Is there a gap in a chain of 4 species with biased exchange?

Each site of an infinite chain has the states |0⟩, |1⟩, |2⟩, |3⟩, and H = Σhᵢ, where hᵢ acts on 2 consecutive sites as P₁ + P₂ + P₃ + P₄ + P₅, with orthogonal projectors on
P₁: 2|02⟩ − 3|20⟩
P₂: |03⟩ − 2|30⟩
P₃: |12⟩ − 2|21⟩
P₄: |13⟩ − 4|31⟩
P₅: |23⟩ − 3|32⟩
Bound Δ, the infimum of the positive spectrum over all finite defects and domain walls between zero-energy states.

All bounds are rounded outwards (lower ones down, upper ones up). The factor after “at least” comes from the printed bounds, and is rounded down.

The moves conserve the counts N(1), N(2) and N(3). Up to period 3, the repeating patterns on which no term acts are 0, 1, 2, 3, 01, 001 and 011.

Upper bounds. H maps a finite defect in such patterns only to other shapes and positions of it, and any positive level among these is at least Δ (z is the Bloch phase per step, tried at ±1). A search of hundreds of defects for low levels gave these examples:
- …111 3 111… only hops, in steps of 1. On it 17H = 17 − 4z − 4z⁻¹. At z = 1 this is 9/17.
- …000 3 000… only hops, in steps of 1. On it 5H = 5 − 2z − 2z⁻¹. At z = 1 this is 1/5.
- …000 2 000… only hops, in steps of 1. On it 13H = 13 − 6z − 6z⁻¹. At z = 1 this is 1/13.

On 3 sites, h₁+h₂ splits the strings on which it acts into connected classes. Those with the lowest nonzero levels are:
002 020 200 (and 1 more with this spectrum): [[4,−6,0], [−6,13,−6], [0,−6,9]]/13, eigenvalues 0, 7/13, 19/13
003 030 300 (and 3 more with this spectrum): [[1,−2,0], [−2,5,−2], [0,−2,4]]/5, eigenvalues 0, 3/5, 7/5
012 021 201: [[13,−26,0], [−26,72,−30], [0,−30,45]]/65, characteristic polynomial x(65x² − 130x + 49), eigenvalues 0, (65 − 4√65)/65, (65 + 4√65)/65
013 031 301: [[5,−20,0], [−20,97,−34], [0,−34,68]]/85, characteristic polynomial x(85x² − 170x + 69), eigenvalues 0, (85 − 4√85)/85, (85 + 4√85)/85
023 032 203 230 302 320: [[53,−39,−60,0,0,0], [−39,143,0,0,−52,0], [−60,0,116,−52,0,0], [0,0,−52,117,0,−39], [0,−52,0,0,144,−60], [0,0,0,−39,−60,207]]/130, characteristic polynomial x(x − 2)(650x² − 1300x + 553)², eigenvalues 0, 0.614 (×2), 1.39 (×2), 2
102 120 210: [[20,−30,0], [−30,58,−26], [0,−26,52]]/65, characteristic polynomial x(65x² − 130x + 56), eigenvalues 0, (65 − 3√65)/65, (65 + 3√65)/65
223 232 322 (and 1 more with this spectrum): [[1,−3,0], [−3,10,−3], [0,−3,9]]/10, eigenvalues 0, 7/10, 13/10

Lower bounds. Let εₘ be the least nonzero level of m consecutive terms with open ends. Terms more than 1 apart commute, so their products are ≥ 0, and ‖h‖ ≤ 1. Squaring the block and adding its translates, as Knabe did, then gives Δ ≥ (mεₘ − 1)/(m − 1). Gosset and Mozgunov's weights j(m + 1 − j) on the terms give (35/32)(ε₅ − 1/7) at m = 5. A semidefinite program also finds a γ for which H² − γH splits into positive m-term pieces and positive distant products, so Δ ≥ γ.
m | largest matrix | εₘ ≥ | in the class of | Knabe | Gosset–Mozgunov | unknowns in the program | γ | seconds
2 | 6 | 0.5038 | 012 | 0.0076 | 0.0076 | 5 | 0.0769230 | 0.06
3 | 12 | 0.3223 | 0012 | none | 0.0309 | – | not run | 0.04
4 | 30 | 0.2370 | 00012 | none | 0.0440 | – | not run | 0.1
5 | 90 | 0.1898 | 000012 | none | 0.0513 | – | not run | 0.3

A short certificate, checked exactly, is M = {h₁,h₂} + ΣᵢΣ_P aᵢ(P) Pᵢ ≥ 0, where h = ΣP:
projector | a₁, a₂ | 1 − Σa
P₁ | 6/13, 6/13 | 1/13
P₂, P₄, P₅ | 1/2, 11/26 | 1/13
P₃ | 1/3, 23/39 | 1/13
The anticommutators have total weight 1 at distance 1, as in H², and farther terms commute and have products ≥ 0. So the translates of M add up to at most H² − (1/13)H, and Δ ≥ 1/13. On the tightest classes of connected states on which a term acts, M is
002 020 200 (and 1 more with this spectrum): [[24,−60,36], [−60,150,−90], [36,−90,54]]/169, eigenvalues 0 (×2), 228/169
003 030 300 (and 1 more with this spectrum): [[55,−162,104], [−162,493,−338], [104,−338,260]]/650, characteristic polynomial x(32500x² − 40400x + 1407), eigenvalues 0, 0.0359, 1.21
012 021 201: [[299,−910,468], [−910,2804,−1476], [468,−1476,810]]/2535, eigenvalues 0, 0.0128, 1.53
013 031 301: [[55,−324,208], [−324,1933,−1274], [208,−1274,884]]/2210, eigenvalues 0, 0.0147, 1.28
023 032 203 230 302 320: eigenvalues 0, 0.0360, 0.0453, 1.15, 1.18, …
102 120 210: [[360,−774,468], [−774,1681,−1040], [468,−1040,676]]/2535, characteristic polynomial x(12675x² − 13585x + 168), eigenvalues 0, 0.0125, 1.06
112 121 211 (and 1 more with this spectrum): [[115,−308,156], [−308,837,−442], [156,−442,260]]/975, characteristic polynomial x(24375x² − 30300x + 749), eigenvalues 0, 0.0252, 1.22
113 131 311 (and 1 more with this spectrum): [[187,−852,416], [−852,4045,−2548], [416,−2548,3536]]/7514, eigenvalues 0, 0.171, 0.863
123 132 213 231 312 321: eigenvalues 0, 0.101, 0.160, 0.793, 0.887, …
223 232 322 (and 1 more with this spectrum): [[55,−204,117], [−204,794,−546], [117,−546,585]]/1300, characteristic polynomial x(65000x² − 71700x + 7189), eigenvalues 0, 0.112, 0.992

The certificate meets the last defect's level, so Δ = 1/13 exactly. The level ε₅ exceeds Δ by a factor of at least 2.4.